A one-dimensional mixture of four Bose gases with contact repulsion

Spinless particles fill an infinite line, with ħ = 1, total density 1 and pair potentials λc δ(x − x′). We bound the ground-state energy per particle, E, at λ = 0.02, 0.2, 0.5 and 2.

Species | Density | Mass | c with A | c with B | c with C | c with D
A (boson) | 0.6 | 1 | 3 | 1 | 0 | 1
B (boson) | 0.1 | 2 | 1 | 5 | 4 | 1
C (boson) | 0.2 | 1 | 0 | 4 | 5 | 4
D (boson) | 0.1 | 1 | 1 | 1 | 4 | 4

Bounds on E and e(γ) are rounded outwards (lower ones down, upper ones up). Gaps come from the printed numbers.

A Lieb–Liniger gas of density n, inverse mass μ and coupling g has the energy density μn³e(γ)/2, with γ = g/(μn). Here e rises from γ at weak coupling to π²/3, and is enclosed from its integral equation, at the unrounded γ. The lowest state of any symmetry is bosonic, so this is a lower bound for any set of species that share μ and g. Split H into such pieces, where the μ's of those that hold a species add to at most its 1/mass, and the g's of those that hold a pair to at most its λc. The pieces' energies add to a lower bound.

λ | Piece | n | μ | g | γ | e(γ) ≥ | Energy
0.02 | BCD | 0.4 | 0.11 | 0.02 | 0.455 | 0.3377 | 0.001189
0.02 | AB | 0.7 | 0.2 | 0.02 | 0.143 | 0.1212 | 0.004157
0.02 | AD | 0.7 | 0.36 | 0.02 | 0.0794 | 0.07028 | 0.004339
0.02 | BC | 0.3 | 0.184 | 0.04 | 0.725 | 0.4963 | 0.001233
0.02 | CD | 0.3 | 0.53 | 0.04 | 0.252 | 0.2021 | 0.001446
0.02 | A | 0.6 | 0.44 | 0.02 | 0.0758 | 0.06728 | 0.003197
0.02 | B | 0.1 | 0.006 | 0.02 | 33.3 | 2.929 | 0.000009
So E ≥ 0.01557. Unused coupling: BC 0.02, CD 0.02.
0.2 | ABD | 0.8 | 0.28 | 0.2 | 0.893 | 0.5855 | 0.04197
0.2 | BC | 0.3 | 0.219 | 0.37 | 5.63 | 1.866 | 0.00552
0.2 | CD | 0.3 | 0.719 | 0.6 | 2.78 | 1.293 | 0.01255
0.2 | A | 0.6 | 0.72 | 0.4 | 0.926 | 0.6023 | 0.04683
0.2 | B | 0.1 | 0.001 | 0.43 | 4300 | 3.286 | 2×10⁻⁶
0.2 | C | 0.2 | 0.062 | 0.03 | 2.42 | 1.187 | 0.00029
So E ≥ 0.1071. Unused coupling: BC 0.43, CD 0.2.
0.5 | ABD | 0.8 | 0.33 | 0.5 | 1.89 | 1.012 | 0.0855
0.5 | BC | 0.3 | 0.17 | 0.74 | 14.5 | 2.552 | 0.0059
0.5 | CD | 0.3 | 0.67 | 1.5 | 7.46 | 2.092 | 0.0189
0.5 | A | 0.6 | 0.67 | 1 | 2.49 | 1.207 | 0.0873
0.5 | C | 0.2 | 0.16 | 0.26 | 8.13 | 2.158 | 0.0014
So E ≥ 0.199. Unused coupling: BB 1.26, BC 1.26, CD 0.5.
2 | ABD | 0.8 | 0.47 | 2 | 5.32 | 1.819 | 0.2189
2 | BC | 0.3 | 0.0276 | 0.52 | 62.8 | 3.090 | 0.0012
2 | CD | 0.3 | 0.528 | 6 | 37.9 | 2.969 | 0.0212
2 | A | 0.6 | 0.53 | 4 | 12.6 | 2.465 | 0.1411
2 | B | 0.1 | 0.0024 | 7.48 | 31200 | 3.288 | 4×10⁻⁶
2 | C | 0.2 | 0.4444 | 3.48 | 39.2 | 2.978 | 0.0053
So E ≥ 0.387. Unused coupling: BC 7.48, CD 2.

From above, a group of species shares one Lieb–Liniger wavefunction, with μ averaged over its particles and g over its pairs. Groups that overlap are independent, and add the mean field λc n n′ for each two of their species. Separate domains divide the line; n is then the density inside one, and its energy is weighted by its share.

λ | Group | Domain (share) | n | μ | g | γ | e(γ) ≤ | Energy
0.02 | A | 1 (1) | 0.6 | 1 | 0.06 | 0.100 | 0.08724 | 0.009422
0.02 | BCD | 1 (1) | 0.4 | 0.875 | 0.07875 | 0.225 | 0.1830 | 0.005124
Mean field adds 0.002400, so E ≤ 0.01695.
0.2 | A | 1 (1) | 0.6 | 1 | 0.6 | 1.00 | 0.63923 | 0.06904
0.2 | BCD | 1 (1) | 0.4 | 0.875 | 0.7875 | 2.25 | 1.1341 | 0.03175
Mean field adds 0.02400, so E ≤ 0.1248.
0.5 | A | 1 (1) | 0.6 | 1 | 1.5 | 2.50 | 1.212 | 0.1309
0.5 | BCD | 1 (1) | 0.4 | 0.875 | 63/32 | 5.63 | 1.866 | 0.0522
Mean field adds 0.0600, so E ≤ 0.244.
2 | A | 1 (0.77) | 60/77 | 1 | 6 | 7.70 | 2.118 | 0.3858
2 | C | 1 (0.77) | 20/77 | 1 | 10 | 38.5 | 2.974 | 0.0201
2 | BD | 2 (0.23) | 20/23 | 0.75 | 5.5 | 8.43 | 2.187 | 0.1240
So E ≤ 0.530.

Method | λ = 0.02 | λ = 0.2 | λ = 0.5 | λ = 2
E ≥, pieces of one species (0.03 s per λ) | 0.01141 | 0.0778 | 0.142 | 0.264
E ≥, pieces of up to two species (0.1 s) | 0.01518 | 0.1054 | 0.195 | 0.371
E ≥, pieces of up to three species (0.1 s) | 0.01557 | 0.1071 | 0.199 | 0.387
E ≥, pieces of up to four species (0.1 s) | 0.01557 | 0.1071 | 0.199 | 0.387
E ≤, all independent | 0.01722 | 0.1359 | 0.288 | 0.845
E ≤, one group | 0.01788 | 0.1472 | 0.310 | 0.763
E ≤, all apart | 0.03217 | 0.2423 | 0.473 | 0.978
E ≤, best grouping | 0.01695 | 0.1248 | 0.244 | 0.530
best gap/upper bound | 8.1% | 14% | 18% | 27%